Ising chain, with J₁, J₃, J₄, K, L and h

An infinite chain has spins σ = ±1. The energy is the sum over i of w = J₁σᵢ₋₁σᵢ + J₃σᵢ₋₃σᵢ + J₄σᵢ₋₄σᵢ + Kσᵢ₋₃σᵢ₋₁σᵢ + Lσᵢ₋₄σᵢ₋₂σᵢ − hσᵢ. Bound the least energy per site, E₀, over all sequences, for (J₁, J₃, J₄, K, L, h) = (−4, 4, 3, 3, −1, 5) and (5, −1, −1, 4, 3, 16).

A sequence is a walk v → v′ on 16 states, the last four symbols, and w(x) is the cost of appending x. For any function u, u(v′) − u(v) telescopes, so E₀ ≥ min [w + u(v′) − u(v)] over all steps. Any cycle's mean cost is an upper bound, and the best u reaches the minimum mean cycle.

For (−4, 4, 3, 3, −1, 5), no step is cheaper than appending + to −−−+, so E₀ ≥ −4 − 4 − 3 − 3 − 1 − 5 = −20. Howard's policy iteration chooses one step p from each state, at first the cheapest. It keeps the best cycle, reroutes the states that miss it, and solves u(v) = w − (cycle mean) + u(v′) along p. The next round takes the steps of least w + u(v′). The table gives each round's p, after rerouting, and its u.

v | w(+) | w(−) | p₁ | u₁ | p₂ | u₂ | p₃ | u₃ | p₄ | u₄
++++ | 0 | 0 | + | 0 | − | 48/7 | − | 0 | − | 0
+++− | 2 | −2 | − | −56 | − | 0 | − | −7 | − | −7
++−+ | 2 | −2 | − | −26 | − | 104/7 | + | 5 | − | 2
++−− | 4 | −4 | − | −54 | − | −34/7 | − | −12 | − | −12
+−++ | −14 | 14 | + | −18 | + | 26/7 | + | −4 | + | −4
+−+− | 0 | 0 | + | −24 | − | 10 | − | −3 | − | −3
+−−+ | −12 | 12 | + | −34 | + | −38/7 | + | −13 | + | −13
+−−− | 2 | −2 | − | −50 | − | −54/7 | − | −15 | − | −15
−+++ | −4 | 4 | + | −4 | − | 76/7 | + | 3 | + | 3
−++− | −2 | 2 | + | −28 | − | 4 | − | −3 | − | −3
−+−+ | −6 | 6 | + | −24 | + | 32/7 | + | −3 | + | −3
−+−− | −4 | 4 | + | −38 | − | 22/7 | + | −10 | + | −10
−−++ | −18 | 18 | + | −22 | + | −2/7 | + | −8 | + | −8
−−+− | −4 | 4 | + | −28 | − | 14 | + | 0 | + | 0
−−−+ | −20 | 20 | + | −42 | + | −94/7 | + | −21 | + | −21
−−−− | −6 | 6 | + | −48 | + | −88/7 | + | −20 | + | −20

Gaps are relative to the full range of the energy per site, from the minimum to the maximum mean cycle, 29/2.
Round 1: repeating (+) gives E₀ ≤ 0. The worst step, ++++ → +++−, gives E₀ ≥ −56, a gap of 386%.
Round 2: repeating (−−−+++−) gives E₀ ≤ −48/7. The worst step, −−+− → −+−+, gives E₀ ≥ −4 + 32/7 − 14 = −94/7, a gap of 45%.
Round 3: repeating (−−−−++++) gives E₀ ≤ −7. The worst step, ++−+ → +−+−, gives E₀ ≥ −2 − 3 − 5 = −10, a gap of 21%.
Round 4: repeating (−−−−++++) gives E₀ ≤ −7. Take u = u₄. Then no excess Δ = w + u(v′) − u(v) + 7 is negative:

v | u | Δ(+) | Δ(−)
++++ | 0 | 7 | 0
+++− | −7 | 18 | 0
++−+ | 2 | 3 | 0
++−− | −12 | 10 | 0
+−++ | −4 | 0 | 22
+−+− | −3 | 7 | 0
+−−+ | −13 | 0 | 32
+−−− | −15 | 3 | 0
−+++ | 3 | 0 | 1
−++− | −3 | 10 | 0
−+−+ | −3 | 0 | 13
−+−− | −10 | 0 | 6
−−++ | −8 | 0 | 30
−−+− | 0 | 0 | 1
−−−+ | −21 | 0 | 48
−−−− | −20 | 0 | 13

Δ vanishes along −−−− → −−−+ → −−++ → −+++ → ++++ → +++− → ++−− → +−−− → −−−−, which repeats (++++−−−−), so E₀ = (J₁ − J₃ − 2J₄)/2 = −7. No other cycle ties. A cheapest fault, …(++++−−−−) +++−−−− (++++−−−−)…, pays 1 on −+++ → +++−. Now vary J₃ alone. As E₀ is concave, certificates at the crossings and limits (not shown) prove the whole table.

a ground state | E₀ | range
(+) | J₃ − 4 | J₃ ≤ −3/4
(++++−+−−) | −19/4 | −3/4 ≤ J₃ ≤ −1/2
(++++−−−−) | (−10 − J₃)/2 | −1/2 ≤ J₃ ≤ 14/3
(+++−−−−) | (−28 − 5J₃)/7 | 14/3 ≤ J₃ ≤ 35/6
(+++−−−) | (−7 − 3J₃)/3 | J₃ ≥ 35/6

For (5, −1, −1, 4, 3, 16), no step is cheaper than appending + to ++−−, so E₀ ≥ −5 − 1 − 1 − 4 − 3 − 16 = −30.

v | w(+) | w(−) | p₁ | u₁ | p₂ | u₂ | p₃ | u₃ | p₄ | u₄
++++ | −6 | 6 | + | 0 | − | 2/3 | − | 0 | − | 0
+++− | −24 | 24 | + | −34 | + | −44/3 | + | −82/5 | + | −82/5
++−+ | −12 | 12 | + | −16 | + | 0 | + | −14/5 | + | −14/5
++−− | −30 | 30 | + | −50 | + | −68/3 | + | −162/5 | + | −162/5
+−++ | −12 | 12 | + | −10 | − | 8/3 | + | −6/5 | + | −6/5
+−+− | −14 | 14 | + | −16 | − | 26/3 | + | 8/5 | − | 0
+−−+ | −18 | 18 | + | −26 | + | −2 | + | −64/5 | + | −64/5
+−−− | −20 | 20 | + | −32 | + | −14/3 | + | −72/5 | + | −72/5
−+++ | −10 | 10 | + | −4 | − | 14/3 | + | 2/5 | + | 2/5
−++− | −28 | 28 | + | −38 | + | −56/3 | + | −102/5 | + | −102/5
−+−+ | −4 | 4 | + | −8 | + | 8 | + | 26/5 | + | 26/5
−+−− | −22 | 22 | + | −42 | + | −44/3 | + | −122/5 | + | −122/5
−−++ | −16 | 16 | + | −14 | − | 20/3 | + | −26/5 | + | −26/5
−−+− | −18 | 18 | + | −20 | + | −2/3 | + | −12/5 | + | −12/5
−−−+ | −10 | 10 | + | −18 | + | 6 | + | −24/5 | + | −24/5
−−−− | −12 | 12 | + | −24 | + | 10/3 | + | −32/5 | + | −32/5

Gaps are relative to the full range, 112/5.
Round 1: repeating (+) gives E₀ ≤ −6. The worst step, ++++ → +++−, gives E₀ ≥ 6 − 34 = −28, a gap of 98%.
Round 2: repeating (+−+) gives E₀ ≤ −28/3. The worst step, −−++ → −+++, gives E₀ ≥ −16 + 14/3 − 20/3 = −18, a gap of 39%.
Round 3: repeating (−++++) gives E₀ ≤ −52/5. The worst step, +−+− → −+−−, gives E₀ ≥ 14 − 122/5 − 8/5 = −12, a gap of 7.1%.
Round 4: repeating (−++++) gives E₀ ≤ −52/5. Take u = u₄. Then no excess Δ = w + u(v′) − u(v) + 52/5 is negative:

v | u | Δ(+) | Δ(−)
++++ | 0 | 22/5 | 0
+++− | −82/5 | 0 | 92/5
++−+ | −14/5 | 0 | 126/5
++−− | −162/5 | 0 | 292/5
+−++ | −6/5 | 0 | 16/5
+−+− | 0 | 8/5 | 0
+−−+ | −64/5 | 0 | 194/5
+−−− | −72/5 | 0 | 192/5
−+++ | 2/5 | 0 | 18/5
−++− | −102/5 | 0 | 132/5
−+−+ | 26/5 | 0 | 46/5
−+−− | −122/5 | 0 | 212/5
−−++ | −26/5 | 0 | 56/5
−−+− | −12/5 | 0 | 32/5
−−−+ | −24/5 | 0 | 114/5
−−−− | −32/5 | 0 | 112/5

Δ vanishes along +++− → ++−+ → +−++ → −+++ → ++++ → +++−, which repeats (++++−), so E₀ = (J₁ + J₃ + J₄ − K − L − 3h)/5 = −52/5. No other cycle ties. A cheapest fault, …(++++−) ++−++++− (++++−)…, pays 16/5 on +−++ → −++−. Now vary K alone.

a ground state | E₀ | range
(+) | K − 10 | K ≤ −1
(++−) | (K − 32)/3 | −1 ≤ K ≤ 2
(++++−) | (−48 − K)/5 | 2 ≤ K ≤ 7
(+++−) | (−15 − K)/2 | 7 ≤ K ≤ 73/7
(+++−+−−) | (−16 − 7K)/7 | K ≥ 73/7